Ground-state bootstrap of a loop of three Josephson junctions

Superconducting islands 1 and 2 and the ground, 0, are joined by the junctions 1–0 (area 0.5), 1–2 (flux phase π/2) and 2–0. A junction of the default area, 1, has capacitance C and Josephson energy 6, in units of e²/2C. H = 4nᵀc⁻¹n + V, where c is the capacitance matrix in units of C, nⱼ = −i ∂/∂φⱼ counts Cooper pairs, with no cut-off, and
  V = −3 cos φ₁ − 6 cos φ₂ + 6 sin(φ₁ − φ₂).
Bound the ground energy E₀ on both sides.

Bounds, including derived ones, are rounded outwards (lower ones down, upper ones up). Gaps and growth factors come from the printed numbers.

Here c = [1.5, −1; −1, 2], so the charging energy is 4n₁² + 4n₁n₂ + 3n₂². For an angle θ, write i[H, θ] = 2κm with [θ, m] = i, and V′ = i[m, V]. The stationarity of m sin tθ is the recursion 2κt⟨m cos tθ m⟩ = ⟨V′ sin tθ⟩ − ½κt³⟨cos tθ⟩. For instance, at t = 1:
  θ = φ₁: κ = 4, m = n₁ + 0.5n₂, V′ = 3 sin φ₁ + 3 sin φ₂ + 3 cos(φ₁ − φ₂)
    ⟨m cos θ m⟩ = (3 − 4⟨cos φ₁⟩ + 3⟨sin φ₂⟩ − 3⟨cos 2φ₁⟩ − 3⟨cos(φ₁ + φ₂)⟩ + 3⟨cos(φ₁ − φ₂)⟩ + 3⟨sin(2φ₁ − φ₂)⟩)/16
  θ = φ₁ − φ₂: κ = 3, m = (2n₁ − n₂)/3, V′ = 2 sin φ₁ − 2 sin φ₂ + 6 cos(φ₁ − φ₂)
    ⟨m cos θ m⟩ = (2⟨cos φ₁⟩ + 2⟨cos φ₂⟩ − 3⟨cos(φ₁ − φ₂)⟩ − 2⟨cos(2φ₁ − φ₂)⟩ − 2⟨cos(φ₁ − 2φ₂)⟩ + 6⟨sin(2φ₁ − 2φ₂)⟩)/12
  θ = φ₂: κ = 3, m = (2n₁ + 3n₂)/3, V′ = 2 sin φ₁ + 6 sin φ₂ − 2 cos(φ₁ − φ₂)
    ⟨m cos θ m⟩ = (6 − 2⟨sin φ₁⟩ − 3⟨cos φ₂⟩ − 2⟨cos(φ₁ + φ₂)⟩ + 2⟨cos(φ₁ − φ₂)⟩ − 6⟨cos 2φ₂⟩ + 2⟨sin(φ₁ − 2φ₂)⟩)/12

For a real periodic F, H is the local energy ε = (H exp F)/exp F plus a positive form in the operators ∂ⱼ − ∂ⱼF. Take
  F = 0.3 cos φ₁ + 0.8 cos φ₂ − 0.8 sin(φ₁ − φ₂)
  ∂₁F = −0.3 sin φ₁ − 0.8 cos(φ₁ − φ₂)
  ∂₂F = −0.8 sin φ₂ + 0.8 cos(φ₁ − φ₂)
  ε = −2.1 − 1.8 cos φ₁ + 0.64 sin φ₁ − 3.6 cos φ₂ − 0.48 sin φ₂ + 0.18 cos 2φ₁ + 0.48 cos(φ₁ + φ₂) − 0.48 cos(φ₁ − φ₂) + 3.6 sin(φ₁ − φ₂) + 0.96 cos 2φ₂ − 0.48 sin(2φ₁ − φ₂) − 0.64 sin(φ₁ − 2φ₂) − 0.96 cos(2φ₁ − 2φ₂)
A sum of squares proves ε ≥ −8.3, so E₀ ≥ −8.3. With more harmonics,
  F = 0.34 cos φ₁ + cos φ₂ − sin(φ₁ − φ₂) − 0.04 cos 2φ₂ + 0.02 sin(φ₁ − 2φ₂) + 0.04 cos(2φ₁ − 2φ₂)
  ε = −3.252 − 1.64 cos φ₁ + 1.0128 sin φ₁ − 2.68 cos φ₂ − 0.68 sin φ₂ + 0.2376 cos 2φ₁ + 0.68 cos(φ₁ + φ₂) − 0.08 sin(φ₁ + φ₂) − 0.68 cos(φ₁ − φ₂) + 2.68 sin(φ₁ − φ₂) + 1.02 cos 2φ₂ − 0.08 cos(2φ₁ − φ₂) − 0.68 sin(2φ₁ − φ₂) − 0.0544 cos(φ₁ + 2φ₂) − 0.84 sin(φ₁ − 2φ₂) − 0.24 cos 3φ₂ − 1.02 cos(2φ₁ − 2φ₂) + 0.16 sin(φ₁ − 3φ₂) + 0.0096 cos 4φ₂ + 0.0544 cos(3φ₁ − 2φ₂) + 0.16 cos(2φ₁ − 3φ₂) − 0.0064 sin(φ₁ − 4φ₂) − 0.24 sin(3φ₁ − 3φ₂) − 0.008 cos(2φ₁ − 4φ₂) + 0.0064 sin(3φ₁ − 4φ₂) + 0.0096 cos(4φ₁ − 4φ₂)
Now ε ≥ −7.98, so E₀ ≥ −7.98.

At level L, an operator O combines products of up to L of V's exponentials, and of up to L − 1 with one nⱼ. Every state has ⟨O†O⟩ ≥ 0, and the ground state is stationary and has ⟨O†[H, O]⟩ ≥ 0 too. The least and greatest ⟨H⟩ that they allow bound E₀, by exactly checked semidefinite duals. The gap is from the lower bound to the best trial energy, relative to the zero-point energy, E₀ − min V ≈ 6.00.

L | operators | lower, from ⟨O†O⟩ alone | lower | upper | gap | seconds
1 | 9 | −7.84 | −7.70 | none | 0.081 | 0.07
2 | 33 | −7.261 | −7.226 | −5.81 | 0.0018 | 1

Trial states give E₀ ≤ −6.00 (a product state) and E₀ ≤ −7.215 (all |nⱼ| ≤ 15). With constraints left out at level 2:

restriction | lower | distance from the best trial energy grows by
no exponential multiplies an nⱼ | −7.34 | ×11
only multiples of one term's angle | −7.230 | ×1.4
⟨O†[H, O]⟩ ≥ 0 only at level 1, stationarity kept | −7.258 | ×3.9
no product of two exponentials | −7.284 | ×6.3
no new operator uses φ₁ − φ₂ | −7.263 | ×4.4

The constraints bound other means too. The last two columns are uncertified.

mean of | certified at level 2, with ⟨H⟩ ≤ the trial energy | an optimum of ⟨O†O⟩ ≥ 0 at level 1 | product state
cos φ₁ | [0.4386, 0.4458] | 0.45 | 0.50
sin(φ₁ − φ₂) | [−0.7229, −0.7137] | −0.72 | −0.51
cos φ₂ | [0.7137, 0.7229] | 0.72 | 0.76
n₁² | [0.492, 0.516] | 0.40 | 0.36
n₁n₂ | [−0.372, −0.353] | −0.29 | 0 within 10⁻⁴
cos(φ₁ − φ₂) | [0.2551, 0.2599] | 0.26 | 0.25
n₂² | [0.715, 0.736] | 0.59 | 0.56

With a flux phase of 0 on junction 1–2 instead, level 2 and a trial state put E₀ in [−8.519, −8.506], lower by at least 1.28. With a flux phase of π on junction 1–2 instead, level 2 and a trial state put E₀ in [−4.9646, −4.9588], higher by at least 2.25. Second-order perturbation theory gives −13.13, which is provably too low. The harmonic approximation min V + ½Σω, with min V ≈ −13.211 and ω ≈ 6.22, 6.68, gives −6.761, which is provably too high.